Band bottom of a hexagonal array of antidots with space group P6/mmm

A particle in the infinite continuum has H = −∇²/(4π²) + V. The cell is spanned by two unit vectors 120° apart and a perpendicular one of length 0.8. With centres in fractional coordinates, V = 4 in balls of radius 0.16 centred at (1/3, 2/3, 1/2) and (2/3, 1/3, 1/2); and V = 0 elsewhere. Bound its least energy E₀.

Bounds are rounded outwards (lower ones down, upper ones up), and each term in a sum's upper bound is rounded up. Percentage widths come from the printed numbers.

The balls fill f = 2×(4π/3)×0.16³/(0.8×√3/2) ≈ 0.0495288 of the cell. So ⟨V⟩ ≈ 0.198115, its variance is σ² ≈ 0.7532, and 0 ≤ E₀ ≤ 0.1982. Wave vectors are listed in the reciprocal basis, so exp(2πi G·r) is periodic for integers G = (h, j, l), and |G|² = (4/3)[h² + hj + j² + 1.171875l²]. The ground state is periodic, and every wave but the constant has kinetic energy t = |G|² ≥ 4/3. Temple's bound is ⟨V⟩ − σ²/(4/3 − ⟨V⟩) ≥ −0.466, no better than min V. Capping all those t at 4/3 lowers H to 4/3 + V minus 4/3 times the projector on the constant. So E is a lower bound if 4/3 + V − E is positive, with harmonic mean at least 4/3. At E = 0.0499 that mean is 1/(0.0495288/(4/3 + 3.9501) + 0.9504712/(4/3 − 0.0499)) ≈ 1.33343.

The Fourier coefficients are V(G) = V f F S, where F = 3(sin x − x cos x)/x³ at x = 2π|G| × radius, and S is the mean of exp(−2πi G·r) over the centres. Let w sum |V(G)|² over a set of equivalent G, so that by Parseval the w total σ². Off the constant, H ≥ t, so by the Schur complement any E below 4/3 with Σ w/(t − E) ≤ ⟨V⟩ − E is a lower bound. Try E = 0.0078, with F and w calculated from unrounded values:

G | count | t | x | F | S | w | w/(t − 0.0078) ≤
(1, 0, 0) | 6 | 4/3 | 1.16 | 0.872 | −0.5 | 0.044723 | 0.03374
(0, 0, 1) | 2 | 1.5625 | 1.26 | 0.851 | −1 | 0.056814 | 0.03655
(1, 0, 1) | 12 | 139/48 | 1.71 | 0.736 | 0.5 | 0.063840 | 0.02211
(1, 1, 0) | 6 | 4 | 2.01 | 0.650 | 1 | 0.099477 | 0.02492
(2, 0, 0) | 6 | 16/3 | 2.32 | 0.555 | −0.5 | 0.01813 | 0.00341
(1, 1, 1) | 12 | 5.5625 | 2.37 | 0.540 | −1 | 0.13717 | 0.02470
(0, 0, 2) | 2 | 6.25 | 2.51 | 0.495 | 1 | 0.01926 | 0.00309
(2, 0, 1) | 12 | 331/48 | 2.64 | 0.456 | 0.5 | 0.02447 | 0.00356

The remaining 0.28932, or 38% of σ², has t ≥ 91/12 and adds at most 0.03820. The total, 0.19028, is under ⟨V⟩ − E ≥ 0.19031, so E₀ ≥ 0.0078, which is worse than 0.0499.

Now keep all waves below t = Λ, and write [g] for a function's matrix in them. Schur's bound subtracts ([V²] − [V]²)/(Λ − E) from [V]. Capping the kinetic energy at Λ replaces [V] by [1/(Λ + V − E)]⁻¹ − Λ + E, since a positive g is at least [1/g]⁻¹. Either way, E is a lower bound if t plus that matrix has no eigenvalue below E.

waves | Λ | Ritz (upper) | Schur | capped | width/(⟨V⟩ − E₀) | time
1 | 4/3 | 0.20 | −0.28 | 0.04 | 176% | 4 ms
21 | 4 | 0.132 | 0.044 | 0.088 | 48% | 6 ms
47 | 6.90 | 0.112 | 0.094 | 0.098 | 15% | 9 ms
149 | 14.1 | 0.1083 | 0.1024 | 0.1034 | 5.4% | 36 ms
393 | 26.9 | 0.1080 | 0.1052 | 0.1055 | 2.8% | 0.3 s
977 | 148/3 | 0.10724 | 0.10632 | 0.10637 | 0.96% | 2.6 s

So 0.10637 ≤ E₀ ≤ 0.10724. The table's percentages take ⟨V⟩ − E₀ as 0.090875. From 149 waves on, the width falls about as Λ^−1.4. The Ritz state has kinetic energy 0.049, and 1.5% of its weight in the balls, which fill 5.0%.

Second-order perturbation theory has Σw/t ≈ 0.033542 + 0.036361 + 0.022045 + 0.024869 + 0.003399 + 0.024660 + 0.003082 + 0.003549, plus at most 0.03816. Its energy, in [0.0084, 0.0467], is provably too low.

At other strengths:

V scaled by | ⟨V⟩ | capped, one wave | E₀ from 393 waves
−1 | −0.1981 | −2.7623 | [−0.665, −0.638]
0.25 | 0.0495 | 0.0286 | [0.04071, 0.04101]
1 | 0.1981 | 0.0499 | [0.1055, 0.1080]
4 | 0.7925 | 0.0611 | [0.175, 0.188]